Six quantum particles joined as a network of 8 bonds: bounds from springs

Six distinguishable particles of mass 1, except that number 6 has mass 10, move in the one-dimensional continuum at zero total momentum. They are bonded along 12, 13, 14, 15, 24, 26, 34, 36, and H = Σpᵢ²/2mᵢ + Σ_bonds v(r), with ħ = 1. Bound the ground-state energy E for v = √r and v = r⁴.

Bounds are rounded outwards (lower ones down, upper ones up), and the constants in their formulas in the safe direction; error margins can move even an exact value by one in its last digit. Percentages come from the printed numbers.

If the kinetic energy is at least Σap², with each p conjugate to its bond, then E is at least the sum of the lowest levels e(a) of ap² + v. The naive split divides each particle's 1/2m equally among its bonds. Any springs kr²/2 on the bonds give a split that wastes nothing: if their ground state has ⟨r²⟩ = (1/2)D on a bond, then a = kD²/2 and p = Σₗ⟨rₗ·r⟩pₗ/⟨r²⟩ (optimized Hall–Post). In the tables D, a and e are rounded down in turn, and sums count each bond of a row. For k = 1 the normal modes' z = ω² solve (z − 3)(5z⁴ − 56z³ + 195z² − 214z + 60) = 0, and are 0.4268, 1.250, 3, 4.345, 5.178, so Σω = ΣD ≈ 7.863.
bonds | naive a | D | a
12, 13 | 1/8 + 1/6 = 7/24 | 0.99541 | 0.49542
14 | 1/8 + 1/6 = 7/24 | 0.97532 | 0.47562
15 | 1/8 + 1/2 = 5/8 | 1.30117 | 0.84652
24, 34 | 1/6 + 1/6 = 1/3 | 1.02356 | 0.52383
26, 36 | 1/6 + 1/40 = 23/120 | 0.77443 | 0.29987

For v = √r, scaling gives e(a) ≥ 1.05961 a^(1/5). The best springs obey k ∝ 1/D^(3/4), solved by iteration (0.05 s) and rounded.
bond | naive e | e at k = 1 | tuned k | D | a | e
12 (×2) | 0.8281 | 0.92074 | 0.78 | 1.11488 | 0.48475 | 0.91674
14 | 0.8281 | 0.91326 | 0.79 | 1.10768 | 0.48464 | 0.91670
15 | 0.9645 | 1.02488 | 0.57 | 1.70009 | 0.82373 | 1.01930
24 (×2) | 0.8505 | 0.93107 | 0.77 | 1.14515 | 0.50487 | 0.92423
26 (×2) | 0.7614 | 0.83278 | 1 | 0.80537 | 0.32431 | 0.84593
Summing over bonds gives E ≥ 6.6726 (naive), 7.30732 (k = 1) and 7.30980 (tuned k). Parabolas α + 0.983 kr²/2 that touch v lie above it, so envelope theory gives Σα + (1/2)Σω ≤ 5.1742 + 3.4789 × √0.983, and E ≤ 8.6235. A Gaussian with variances sD has ⟨H⟩ ≤ 0.86971/s + 6.7308 s^(1/4), so E ≤ 7.3732 at s = 0.59. Write it as exp(−ρ²/4s). Any function of this hyperradius ρ sees at most −0.69577∇² + 4.6781 √ρ in 5 dimensions, the operator that reproduces those terms, so E ≤ 7.3515. A sum of 50 Gaussians reaches 7.3337 (13 s).
Thus 7.30980 ≤ E ≤ 7.3337. Relative to the best upper bound, the three splits fall short by 9.0%, 0.36% and 0.33%, and the envelope misses by 18%. Tuning the springs closes 9% of the gap left at k = 1.

For v = r⁴, scaling gives e(a) ≥ 1.06036 a^(2/3). The best springs obey k ∝ D, solved by iteration (0.05 s) and rounded.
bond | naive e | e at k = 1 | tuned k | D | a | e
12 (×2) | 0.4663 | 0.66389 | 0.84 | 1.09532 | 0.50388 | 0.67143
14 | 0.4663 | 0.64609 | 0.81 | 1.06721 | 0.46126 | 0.63301
15 | 0.7751 | 0.94888 | 1 | 1.31103 | 0.85939 | 0.95847
24 (×2) | 0.5097 | 0.68904 | 0.86 | 1.12285 | 0.54214 | 0.70500
26 (×2) | 0.3524 | 0.47505 | 0.69 | 0.90184 | 0.28059 | 0.45446
Summing over bonds gives E ≥ 3.8982 (naive), 5.25093 (k = 1) and 5.25326 (tuned k). Parabolas α + 1.9 kr²/2 that touch v lie below it, so envelope theory gives Σα + (1/2)Σω ≥ −1.2407 + 3.5957 × √1.9, and E ≥ 3.7156. A Gaussian with variances sD has ⟨H⟩ ≤ 0.89894/s + 28.217 s², so E ≤ 5.3592 at s = 0.252. Functions of its hyperradius see at most −0.71916∇² + 0.80621 ρ⁴ in 5 dimensions, so E ≤ 5.3106. A sum of 50 Gaussians reaches 5.2846 (2.1 s).
Thus 5.25326 ≤ E ≤ 5.2846. Relative to the best upper bound, the three splits fall short by 26%, 0.64% and 0.59%, and the envelope misses by 30%. Tuning the springs closes 7% of the gap left at k = 1.